Three lower bounds compared for a linear rotor in an axial field

(a) A linear rotor has H = L² + V with V = 2 cos²θ, in units of its rotational constant. E₀ is its lowest energy with L_z = 2. Bound E₀ by a solvable potential, by a factorization and by Temple's inequality.
(b) As in (a), with V = 16 cos²θ.

Bounds are rounded outwards (lower ones down, upper ones up), and energy variances are rounded up. Gaps, percentages and ratios of misses come from the rounded numbers as printed.

(a) Writing ψ = f(θ) sin²θ e^(2iϕ) turns H into −∇² + V on f, where ∇²f = f″ + 5f′ cot θ, with weight sin⁵θ, and V gains the constant 6. With c = cos θ ∈ [−1, 1] and the constant 6 included, V = 2c² + 6.

Without V, level n is n(n + 5). Since
  V − 6 = 2c² ≥ 0
min–max gives E₀ ≥ 6.

For real W(θ), integrating ‖f′ + Wf‖² by parts gives H = A†A + U, with A = d/dθ + W and U = V + div W − W², where div W = W′ + 5W cot θ. As A†A ≥ 0, E₀ ≥ inf U, and a number lies under U if the difference can be written with no negative term. With W = ac sin θ, U = a²c⁴ + (−a² + 7a + 2)c² + 6 − a, and inf U is largest near a = −0.278. For W = −(7c/25) sin θ,
  div W = 7/25 − 49c²/25 and W² = 49c²/625 − 49c⁴/625
  U = 49c⁴/625 − 24c²/625 + 157/25
  U − 3922/625 = 49c⁴/625 − 24c²/625 + 3/625 = (48/625)(c² − 1/4)² + c⁴/625 ≥ 0
so E₀ ≥ 3922/625 = 6.2752.

Let E₁ be the next level in this sector. Without V, level n is n(n + 5). Since
  V − 6 = 2c² ≥ 0
min–max gives E₁ ≥ 6 + 6 = 12. If E₁ ≥ ρ, then (H − E₀)(H − ρ) ≥ 0, so a state of mean energy η < ρ and variance σ² gives Temple's bounds η − σ²/(ρ − η) ≤ E₀ ≤ η.

For f = 1 − c²/8, (H − 6)f = −c⁴/4 + c²/4 + 1/4. Averaging over the normalized measure, ⟨cⁿ⁺²⟩/⟨cⁿ⟩ = (n + 1)/(n + 7) and odd moments vanish, so ⟨c²⟩ = 1/7, ⟨c⁴⟩ = 1/21, ⟨c⁶⟩ = 5/231 and ⟨c⁸⟩ = 5/429. Then
  ‖f‖² = ⟨c⁴/64 − c²/4 + 1⟩ = 1/1344 − 1/28 + 1 = 1297/1344
  (f, (H − 6)f) = ⟨c⁶/32 − 9c⁴/32 + 7c²/32 + 1/4⟩ = 5/7392 − 3/224 + 1/32 + 1/4 = 1985/7392
  ‖(H − 6)f‖² = ⟨c⁸/16 − c⁶/8 − c⁴/16 + c²/8 + 1/16⟩ = 5/6864 − 5/1848 − 1/336 + 1/56 + 1/16 = 3623/48048
so η = 6 + (1985/7392)/(1297/1344) = 89572/14267 and σ² = (3623/48048)/(1297/1344) − (3970/14267)² < 0.000706. Thus E₀ ≥ 89572/14267 − 0.000706/(12 − 89572/14267) > 6.278141.

So 6.278141 ≤ E₀ ≤ 6.278265, a gap of 0.0020% of the height above the bottom of the well. Numerically (uncertified) E₀ ≈ 6.2782191. On the same scale the lower bounds 6.000000, 6.275200 and 6.278141 miss it by 4.4%, 0.048% and 0.0012%, and the upper by 0.00073%. Here Temple's inequality comes 0.0030191/0.0000781 ≈ 39 times closer than the factorization.

(b) With c = cos θ ∈ [−1, 1] and the constant 6 included, V = 16c² + 6.

Without V, level n is n(n + 5). Since
  V − 6 = 16c² ≥ 0
min–max gives E₀ ≥ 6.

With W = ac sin θ, U = a²c⁴ + (−a² + 7a + 16)c² + 6 − a, and inf U is largest near a = −1.88. For W = −(15c/8) sin θ,
  div W = 15/8 − 105c²/8 and W² = 225c²/64 − 225c⁴/64
  U = 225c⁴/64 − 41c²/64 + 63/8
  U − 2007/256 = 225c⁴/64 − 41c²/64 + 9/256 = (225/64)(c² − 1/10)² + c²/16 ≥ 0
so E₀ ≥ 2007/256 > 7.8398.

Without V, level n is n(n + 5). Since
  V − 6 = 16c² ≥ 0
min–max gives E₁ ≥ 6 + 6 = 12.

For f = 1 − 3c²/4, (H − 8)f = −12c⁴ + 7c² − 1/2. Averaging over the normalized measure, ⟨cⁿ⁺²⟩/⟨cⁿ⟩ = (n + 1)/(n + 7) and odd moments vanish, so ⟨c²⟩ = 1/7, ⟨c⁴⟩ = 1/21, ⟨c⁶⟩ = 5/231 and ⟨c⁸⟩ = 5/429. Then
  ‖f‖² = ⟨9c⁴/16 − 3c²/2 + 1⟩ = 3/112 − 3/14 + 1 = 13/16
  (f, (H − 8)f) = ⟨9c⁶ − 69c⁴/4 + 59c²/8 − 1/2⟩ = 15/77 − 23/28 + 59/56 − 1/2 = −45/616
  ‖(H − 8)f‖² = ⟨144c⁸ − 168c⁶ + 61c⁴ − 7c² + 1/4⟩ = 240/143 − 40/11 + 61/21 − 1 + 1/4 = 2363/12012
so η = 8 + (−45/616)/(13/16) = 7918/1001 and σ² = (2363/12012)/(13/16) − (90/1001)² < 0.235. Thus E₀ ≥ 7918/1001 − 0.235/(12 − 7918/1001) > 7.8526.

So 7.8526 ≤ E₀ ≤ 7.9101, a gap of 0.73% of the height above the bottom of the well. Numerically (uncertified) E₀ ≈ 7.90386. On the same scale the lower bounds 6.0000, 7.8398 and 7.8526 miss it by 24%, 0.81% and 0.65%, and the upper by 0.079%. Here Temple's inequality comes 0.06406/0.05126 ≈ 1.2 times closer than the factorization.